Ising model on the hcp lattice, with J₁, J₁′, J₂, J₄, J₄′ and J₆

The infinite hcp lattice consists of the integer points (x, y, z) with x − y ≡ 0 mod 3 for even z and x − y ≡ 1 mod 3 for odd z, with metric R² = x² + xy + y² + 2z². Each site has a spin σ = ±1, and H = Σ J σᵢσⱼ, counting each pair once, with couplings labelled by symmetry class.

class | R² | example | pairs per site
1 | 3 | (0,0,0) to (1,1,0), Δz = 0 | 3
1′ | 3 | (0,0,0) to (1,0,1), Δz = ±1 | 3
2 | 6 | (0,0,0) to (0,2,1) | 3
4 | 9 | (0,0,0) to (2,1,1), Δz = ±1 | 6
4′ | 9 | (0,0,0) to (3,0,0), Δz = 0 | 3
6 | 12 | (0,0,0) to (2,2,0) | 3

Bound the ground-state energy per site, E₀, for (J₁, J₁′, J₂, J₄, J₄′, J₆) = (10, 5, 3, 1, 1, 2), (12, 12, 5, −4, 4, 1), (3, −2, 1, 2, 2, 3) and (8, −2, −6, 4, −5, 4).

With spatial averages C = ⟨σᵢσⱼ⟩, the energy per site is E = 3J₁C₁ + 3J₁′C₁′ + 3J₂C₂ + 6J₄C₄ + 3J₄′C₄′ + 3J₆C₆. An inequality that holds in every state of a small cluster can be averaged over all the cluster's symmetry images. That makes it a linear constraint on these moments in any configuration, periodic or not. Below, a, b, c, … are the values on a cluster's sites, in order, and brackets give the classes of their pairs. Each step adds a constraint that the last optimum violates, and minimizes E again. The steps were picked from a wider search, with the final certificate known.

For (10, 5, 3, 1, 1, 2), E = 30C₁ + 15C₁′ + 9C₂ + 6C₄ + 3C₄′ + 6C₆. Term by term, E ≥ −69 at the moments (C₁, C₁′, C₂, C₄, C₄′, C₆) = (−1, −1, −1, −1, −1, −1).
On the equilateral triangle a (0,0,0), b (1,1,0), c (−1,2,0) [all pairs in class 1], ⟨(a+b+c)²⟩ = 3 + 6C₁ ≥ 1, as the sum is odd, so L₁ = 1 + 3C₁ ≥ 0. It was −2 at the last optimum; now linear programming gives E ≥ −49 at (−1/3, −1, −1, −1, −1, −1).
On the equilateral triangle a (0,0,0), b (1,1,0), c (1,0,1) [ab in class 1; ac, bc in 1′], (a+b+c)² ≥ 1 gives L₂ = 1 + C₁ + 2C₁′ ≥ 0. It was −4/3; now E ≥ −39 at (−1/3, −1/3, −1, −1, −1, −1).
On (0,0,0), (2,2,0), (0,2,1) [ac, bc in 2; ab in 6], (a+b+c)² ≥ 1 gives L₃ = 1 + 2C₂ + C₆ ≥ 0. It was −2; now E ≥ −30 at (−1/3, −1/3, 0, −1, −1, −1).
On (0,0,0), (−1,2,0), (2,1,1) [ab in 1; ac, bc in 4], (a+b+c)² ≥ 1 gives L₄ = 1 + C₁ + 2C₄ ≥ 0. It was −4/3; now E ≥ −26 at (−1/3, −1/3, 0, −1/3, −1, −1).
On (0,0,0), (3,0,0), (0,3,0) [all pairs in class 4′], (a+b+c)² ≥ 1 gives L₅ = 1 + 3C₄′ ≥ 0. It was −2; now E ≥ −24 at (−1/3, −1/3, 0, −1/3, −1/3, −1).
On (4,−2,0), (0,0,0), (2,2,0) [all pairs in class 6], (a+b+c)² ≥ 1 gives L₆ = 1 + 3C₆ ≥ 0. It was −2; now E ≥ −23 at (−1/3, −1/3, −1/3, −1/3, −1/3, −1/3).
On a (0,0,0), b (1,1,0), c (−1,2,0), d (1,0,1), e (0,2,1) [ab, ac, bc, de in 1; ad, bd, be, ce in 1′; ae, cd in 2], ⟨(a+b+c+d+e)²⟩ = 5 + 8C₁ + 8C₁′ + 4C₂ ≥ 1, so L₇ = 1 + 2C₁ + 2C₁′ + C₂ ≥ 0. It was −2/3; now E ≥ −18 at (−1/3, 0, −1/3, −1/3, −1/3, −1/3).
On a (1,−2,0), b (0,0,0), c (3,0,0), d (1,1,0), e (−1,2,0), f (1,0,1) [ab, bd, be, cd, de in 1; bf, df in 1′; af, cf, ef in 2; ad, bc in 4′; ac, ae, ce in 6], ⟨(a+b+c+d+2e+f)²⟩ = 9 + 14C₁ + 4C₁′ + 8C₂ + 4C₄′ + 10C₆ ≥ 1, so L₈ = 4 + 7C₁ + 2C₁′ + 4C₂ + 2C₄′ + 5C₆ ≥ 0. It was −2; now E ≥ −17 at (−1/3, −1/3, 1/3, −1/3, −1/3, −1/3).
On a (0,0,0), b (1,1,0), c (2,2,0), d (0,3,0), e (1,0,1), f (2,1,1), g (0,2,1) [ab, bc, bd, cd, ef, eg, fg in 1; ae, be, bf, bg, cf, dg in 1′; ag, cg, df in 2; af, ce, de in 4; ad in 4′; ac in 6], ⟨(a+b+c+d+e+f+g)²⟩ = 7 + 14C₁ + 12C₁′ + 6C₂ + 6C₄ + 2C₄′ + 2C₆ ≥ 1, so L₉ = 3 + 7C₁ + 6C₁′ + 3C₂ + 3C₄ + C₄′ + C₆ ≥ 0. It was −2; now E ≥ −13 at (−1/3, −1/3, 1/3, 1/3, −1/3, −1/3).
The certificate is E + 13 = (7/2)L₁ + (1/2)L₆ + L₇ + (1/2)L₈ + 2L₉, in which no term is negative. From above, a search of periodic cells suggests σ = −1 only where x + y + 4z ≡ 0, 1, 3, 6 mod 8 (16-site cell). Per cell 32 of 48, 24 of 48, 32 of 48, 48 of 96, 8 of 48 and 32 of 48 pairs are antiparallel, and the moments are (−1/3, 0, −1/3, 0, 2/3, −1/3), so E₀ = −13.
Relative to the ordering energy (a uniformly random configuration’s energy minus this one’s), 13, the gap went 431%, 277%, 200%, 131%, 100%, 85%, 77%, 38%, 31%, 0, and dropping one constraint reopens it to 54% (L₁), 6.4% (L₆), 5.1% (L₇), 7.7% (L₈) or 31% (L₉). The simpler choice of σ = −1 only where 2x + 3z ≡ 0, 1, 5 mod 6 (6-site cell) has moments (−1/3, −1/9, −1/9, −1/9, 1, −1/3), so the certificate's nonzero term is L₈ = 4/3, and it lies (1/2)·(4/3) = 2/3 above the lower bound.

For (12, 12, 5, −4, 4, 1), E = 36C₁ + 36C₁′ + 15C₂ − 24C₄ + 12C₄′ + 3C₆. With L₁ to L₉, E ≥ −48 at (−1/3, −1/3, 1/3, 1, −1/3, −1/3).
On the sites of L₄, (a+b−c)² ≥ 1 gives L₁₀ = 1 + C₁ − 2C₄ ≥ 0. It was −4/3; now E ≥ −40 at (1, −1, −1, 1, −1/3, 1).
On a (2,−1,0), b (0,0,0), c (3,0,0), d (1,0,1), e (0,2,1) [ab, ac, de in 1; ad, bd in 1′; be, cd in 2; ae, ce in 4; bc in 4′], ⟨(a+b+c+d−e)²⟩ = 5 + 2C₁ + 4C₁′ − 4C₄ + 2C₄′ ≥ 1, so L₁₁ = 2 + C₁ + 2C₁′ − 2C₄ + C₄′ ≥ 0. It was −4/3; now E ≥ −644/19 at (1/57, −1/3, −7/19, 29/57, −1/3, −5/19).
On a (0,0,0), b (1,1,0), c (−1,2,0), d (0,3,0), e (1,0,1), f (−1,1,1), g (0,2,1) [ab, ac, bc, bd, cd, ef, eg, fg in 1; ae, af, be, bg, cf, cg, dg in 1′; ag, bf, ce in 2; de, df in 4; ad in 4′], ⟨(a+b+c−d+e+f+g)²⟩ = 7 + 8C₁ + 10C₁′ + 6C₂ − 4C₄ − 2C₄′ ≥ 1, so L₁₂ = 3 + 4C₁ + 5C₁′ + 3C₂ − 2C₄ − C₄′ ≥ 0. It was −22/57; now E ≥ −166/5 at (−1/9, −1/3, −1/9, 4/9, −1/3, −13/45).
On a (1,−2,0), b (2,−1,0), c (0,0,0), d (3,0,0), e (1,1,0), f (−1,2,0), g (1,0,1) [ab, ac, bc, bd, be, ce, cf, de, ef in 1; bg, cg, eg in 1′; ag, dg, fg in 2; ae, bf, cd in 4′; ad, af, df in 6], ⟨(a+b+c+d+e+f+g)²⟩ = 7 + 18C₁ + 6C₁′ + 6C₂ + 6C₄′ + 6C₆ ≥ 1, so L₁₃ = 1 + 3C₁ + C₁′ + C₂ + C₄′ + C₆ ≥ 0. It was −2/5; now E ≥ −32 at (−1/9, −1/3, −1/9, 4/9, −1/3, 1/9).
The certificate is E + 32 = 2L₅ + 3L₇ + 3L₁₀ + 6L₁₁ + 3L₁₂ + 3L₁₃. Take σ = −1 only where 4x − y ≡ 0, 1, 3, 7, 10, 12 mod 18 (12-site cell). Per cell 20 of 36, 24 of 36, 20 of 36, 20 of 72, 24 of 36 and 16 of 36 pairs are antiparallel, which matches the optimum, so E₀ = −32.
Relative to the ordering energy, 32, the gap went 50%, 25%, 5.9%, 3.8%, 0, and dropping one constraint reopens it to 13% (L₅), 2.1% (L₇), 8.3% (L₁₀), 6.3% (L₁₁), 5.0% (L₁₂) or 3.8% (L₁₃). For general couplings the multipliers are (8J₂ + 6J₄′ − J₁ − 3J₁′ − J₄ − 8J₆)/6 on L₅, 3J₁ − 3J₂ + 3J₄ − 6J₆ on L₇, (3J₁ − 3J₁′ − 3J₄ − 6J₆)/2 on L₁₀, (3J₁′ + 4J₆ − J₁ − 4J₂ − J₄)/2 on L₁₁, 2J₂ + J₆ − J₁ − J₄ on L₁₂ and 3J₆ on L₁₃. Varying J₁′ alone, the proof holds for 8 ≤ J₁′ ≤ 14. Below 8 the structure is beaten by σ = −1 only where x + y + z ≡ 0 mod 2 (4-site cell), with moments (−1/3, 1/3, −1, 1/3, −1/3, 1). Above 14 it is beaten by σ = −1 only where x + y + 3z ≡ 0, 1, 2 mod 6 (12-site cell), with moments (1/9, −5/9, −1/9, 1/3, −1/3, −1/3).

For (3, −2, 1, 2, 2, 3), E = 9C₁ − 6C₁′ + 3C₂ + 12C₄ + 6C₄′ + 9C₆. With L₁ to L₁₃, E ≥ −19 at (−1/3, 1, −1/3, −1/3, −1/3, −1/3).
On the sites of L₂, (a+b−c)² ≥ 1 gives L₁₄ = 1 + C₁ − 2C₁′ ≥ 0. It was −4/3; now E ≥ −15 at (−1/7, 3/7, −1/3, −3/7, −1/3, −1/3).
On (−2,1,0), (0,3,0), (1,0,1) [ac, bc in 4; ab in 6], (a+b+c)² ≥ 1 gives L₁₅ = 1 + 2C₄ + C₆ ≥ 0. It was −4/21; now E ≥ −97/7 at (−1/7, 3/7, −1/3, −1/3, −1/3, −1/3).
On a (2,−1,0), b (0,0,0), c (3,0,0), d (2,2,0), e (0,3,0) [ab, ac, cd, de in 1; ad, bc, be, ce in 4′; ae, bd in 6], ⟨(a+b+c+d+e)²⟩ = 5 + 8C₁ + 8C₄′ + 4C₆ ≥ 1, so L₁₆ = 1 + 2C₁ + 2C₄′ + C₆ ≥ 0. It was −2/7; now E ≥ −40/3 at (−1/9, 4/9, −4/9, −4/9, −1/3, −1/9).
On a (2,−1,0), b (0,0,0), c (1,1,0), d (2,1,1), e (0,2,1) [ab, ac, bc, de in 1; cd, ce in 1′; ad, be in 2; ae, bd in 4], ⟨(a+b−c+d+e)²⟩ = 5 − 4C₁′ + 4C₂ + 4C₄ ≥ 1, so L₁₇ = 1 − C₁′ + C₂ + C₄ ≥ 0. It was −1/3; now E ≥ −77/6 at (−2/9, 7/18, −5/18, −1/3, −1/9, −1/3).
On the sites of L₁₃, ⟨(a+b+c+d+e+f−g)²⟩ = 7 + 18C₁ − 6C₁′ − 6C₂ + 6C₄′ + 6C₆ ≥ 1, so L₁₈ = 1 + 3C₁ − C₁′ − C₂ + C₄′ + C₆ ≥ 0. It was −2/9; now E ≥ −25/2 at (−1/6, 1/3, −1/3, −1/3, −1/6, −1/3).
The certificate is E + 25/2 = (1/2)L₆ + (15/4)L₁₅ + (9/4)L₁₆ + (9/2)L₁₇ + (3/2)L₁₈. Take σ = −1 only where 4x − y ≡ 0, 1, 4, 6, 9, 10, 15, 19 mod 24 (16-site cell). Per cell 24 of 48, 12 of 48, 28 of 48, 64 of 96, 32 of 48 and 32 of 48 pairs are antiparallel, and the moments are (0, 1/2, −1/6, −1/3, −1/3, −1/3), so E₀ = −25/2.
Relative to the ordering energy, 25/2, the gap went 52%, 20%, 11%, 6.7%, 2.7%, 0, and dropping one constraint reopens it to 2.0% (L₆), 10% (L₁₅), 4.0% (L₁₆), 6.7% (L₁₇) or 2.7% (L₁₈). The simpler choice of σ = −1 only where 2x − 4y + 7z ≡ 0, 1, 2, 3, 6, 11 mod 14 (14-site cell) has moments (−1/7, 3/7, −1/7, −3/7, −1/7, −1/7), so the certificate's nonzero terms are L₆ = 4/7 and L₁₆ = 2/7, and it lies (1/2)·(4/7) + (9/4)·(2/7) = 13/14 above the lower bound.

For (8, −2, −6, 4, −5, 4), E = 24C₁ − 6C₁′ − 18C₂ + 24C₄ − 15C₄′ + 12C₆. With L₁ to L₁₈, E ≥ −51 at (−1/3, −1/3, 1, −1/3, 1, −1/3).
On (0,0,0), (3,0,0), (0,2,1) [ac in 2; bc in 4; ab in 4′], (b+c−a)² ≥ 1 gives L₁₉ = 1 − C₂ + C₄ − C₄′ ≥ 0. It was −4/3; now E ≥ −32 at (−1/3, 1/3, 0, −1/3, 2/3, −1/3).
On a (0,0,0), b (0,3,0), c (1,0,1), d (−1,1,1), e (0,2,1) [cd, ce, de in 1; ac, ad, be in 1′; ae in 2; bc, bd in 4; ab in 4′], ⟨(b+c+d+e−a)²⟩ = 5 + 6C₁ − 2C₁′ − 2C₂ + 4C₄ − 2C₄′ ≥ 1, so L₂₀ = 2 + 3C₁ − C₁′ − C₂ + 2C₄ − C₄′ ≥ 0. It was −2/3; now E ≥ −717/25 at (−7/25, −13/75, 1/3, −1/3, 1/3, −1/3).
On a (2,−1,0), b (−2,1,0), c (0,3,0), d (1,0,1), e (0,2,1) [de in 1; ad, ce in 1′; ae, bd, be, cd in 4; ab, ac, bc in 6], ⟨(a+b+c+d+e)²⟩ = 5 + 2C₁ + 4C₁′ + 8C₄ + 6C₆ ≥ 1, so L₂₁ = 2 + C₁ + 2C₁′ + 4C₄ + 3C₆ ≥ 0. It was −24/25; now E ≥ −85/3 at (−1/3, −1/9, 1/3, −1/9, 5/9, −1/3).
On a (0,0,0), b (3,0,0), c (−1,2,0), d (2,2,0), e (0,3,0), f (1,0,1), g (2,1,1), k (0,2,1), l (1,3,1), add these lines, whose means follow the arrows:
  gl + kl − (bd + ce + fg + fk) → −2C₁
  bg + ck − (dl + el) → 0, in class 1′
  −(ak + dk + eg) − 2(bf + cf) → −7C₂
  2(bl + cl) + ag + bk + cg + df + ef → 9C₄
  −(ae + be + cd) − 2fl → −5C₄′
  2bc + ad → 3C₆
Over 2⁹ states the least sum is −6, so L₂₂ = 6 − 2C₁ − 7C₂ + 9C₄ − 5C₄′ + 3C₆ ≥ 0. It was −4/9; now E ≥ −28 at (−1/3, 0, 1/3, 0, 2/3, −1/3).
The certificate is E + 28 = (5/2)L₁ + 3L₆ + (3/4)L₁₈ + (27/4)L₁₉ + (21/4)L₂₀ + (3/4)L₂₂. Take σ = −1 only where x + y ≡ 0, 1, 3, 6 mod 8 (16-site cell). Per cell 32 of 48, 24 of 48, 16 of 48, 48 of 96, 8 of 48 and 32 of 48 pairs are antiparallel, which matches the optimum, so E₀ = −28.
Relative to the ordering energy, 28, the gap went 82%, 14%, 2.4%, 1.2%, 0, and dropping one constraint reopens it to 1.8% (L₁), 13% (L₆), 3.6% (L₁₈), 4.6% (L₁₉), 11% (L₂₀) or 1.2% (L₂₂). As C₂ = 1/3 + (1/6)L₆ − (1/2)L₁₈ − L₁₉ + (1/2)L₂₀, any configuration within ε of E₀ has 1/3 − (2/3)ε ≤ C₂ ≤ 1/3 + (2/21)ε.

The searches whose results were kept took 2 s.